Spectral gap of wires joined as a Möbius ladder

The wires are AE, AH, BC, BF, CG, DE, DH, FG, GH of length 1; AB, CD, EF of length 2. The Hamiltonian is −d²/dx², with ψ continuous and outgoing slopes that add up to zero at each vertex, so λ₁ = 0. Bound the gap λ₂. How far does it rise when two vertices are merged?

Bounds are rounded outwards (lower ones down, upper ones up). Percentages and ratios come from the printed bounds.

No single cut disconnects the graph, so rearrangement compares it with a ring of the same length 15: λ₂ ≥ 4π²/225 ≥ 0.175.

From above, take ψ linear on each wire, with A = −8, B = 10, C = 9, D = −9, E = −10, F = 8, G = 6, H = −6.

wire | ℓ | ∫ψ′² | ∫ψ | ∫ψ²
AB | 2 | 162 | 2 | 56
AE | 1 | 4 | −9 | 244/3
AH | 1 | 4 | −7 | 148/3
BC | 1 | 1 | 19/2 | 271/3
BF | 1 | 4 | 9 | 244/3
CD | 2 | 162 | 0 | 54
CG | 1 | 9 | 15/2 | 57
DE | 1 | 1 | −19/2 | 271/3
DH | 1 | 9 | −15/2 | 57
EF | 2 | 162 | −2 | 56
FG | 1 | 4 | 7 | 148/3
GH | 1 | 144 | 0 | 12
all | 15 | 666 | 0 | 734

Its mean is zero, so λ₂ ≤ 666/734 = 333/367 ≤ 0.9074.

On all such functions, ∫ψ′² − 0.9∫ψ² has the diagonal (1.3, 1.3, 1.3, 1.3, 1.3, 1.3, 2.1, 2.1) and the off-diagonals −1.15 for ℓ = 1 and −0.8 for ℓ = 2. Of its pivots 1.30, 0.808, −0.337, 3.20, 2.19, 1.76, 0.915, 0.136, one is negative, so these functions' gap exceeds 0.9. The rest of a general ψ vanishes at the vertices, adds its energy without a cross term, and costs at least π²/4. By Cauchy–Schwarz, 1/λ₂ ≤ 1/0.9 + 4/π², so λ₂ ≥ 0.6594. Dividing the wires into equal elements, the same two arguments give:

length | nodes | lower | upper | width/upper | time
1 | 11 | 0.829 | 0.906 | 8.5% | 2 ms
1/2 | 26 | 0.840 | 0.860 | 2.3% | 3 ms
1/4 | 56 | 0.8433 | 0.8480 | 0.55% | 3 ms
1/8 | 116 | 0.8439 | 0.8452 | 0.15% | 8 ms

On a wire of length ℓ, a solution of energy k² is fixed by its end values, which allows an exact count. The number of levels below k² is Σ⌊kℓ/π⌋ plus the number of negative Gaussian pivots of the vertex matrix with diagonal Σ cot kℓ and off-diagonals −1/sin kℓ.

Here every kℓ is below π, so only the pivots count.

k | pivots, A to H | count
0.91879 | 1.25, 0.396, −2.74, 1.65, 1.24, 1.51, 0.734, 0.00021 | 1
0.9188 | 1.25, 0.396, −2.74, 1.65, 1.24, 1.51, 0.734, −0.00027 | 2

The count alone gives 0.844175 ≤ λ₂ ≤ 0.844194, and its lower bound is 4.8 times the first one.

Merging is one constraint, so the new gap lies between λ₂ and λ₃. The same count gives λ₃ ≤ 0.9579, and is repeated for seven of the 28 pairs, starting where the trial ψ differs most.

merged | trial ψ at its vertices | new λ₂ ≥ | new λ₂ ≤ | change of midpoint
B with E | 10, −10 | 0.95785 | 0.95786 | +13%
C with D | 9, −9 | 0.95785 | 0.95786 | +13%
A with F | −8, 8 | 0.95785 | 0.95786 | +13%
D with G | −9, 6 | 0.93948 | 0.93949 | +11%
B with G | 10, 6 | 0.85563 | 0.85564 | +1.4%
A with E | −8, −10 | 0.84975 | 0.84976 | +0.66%
A with D | −8, −9 | 0.84465 | 0.84466 | +0.06%

Among these, the largest rise is 13%, for B with E, C with D or A with F.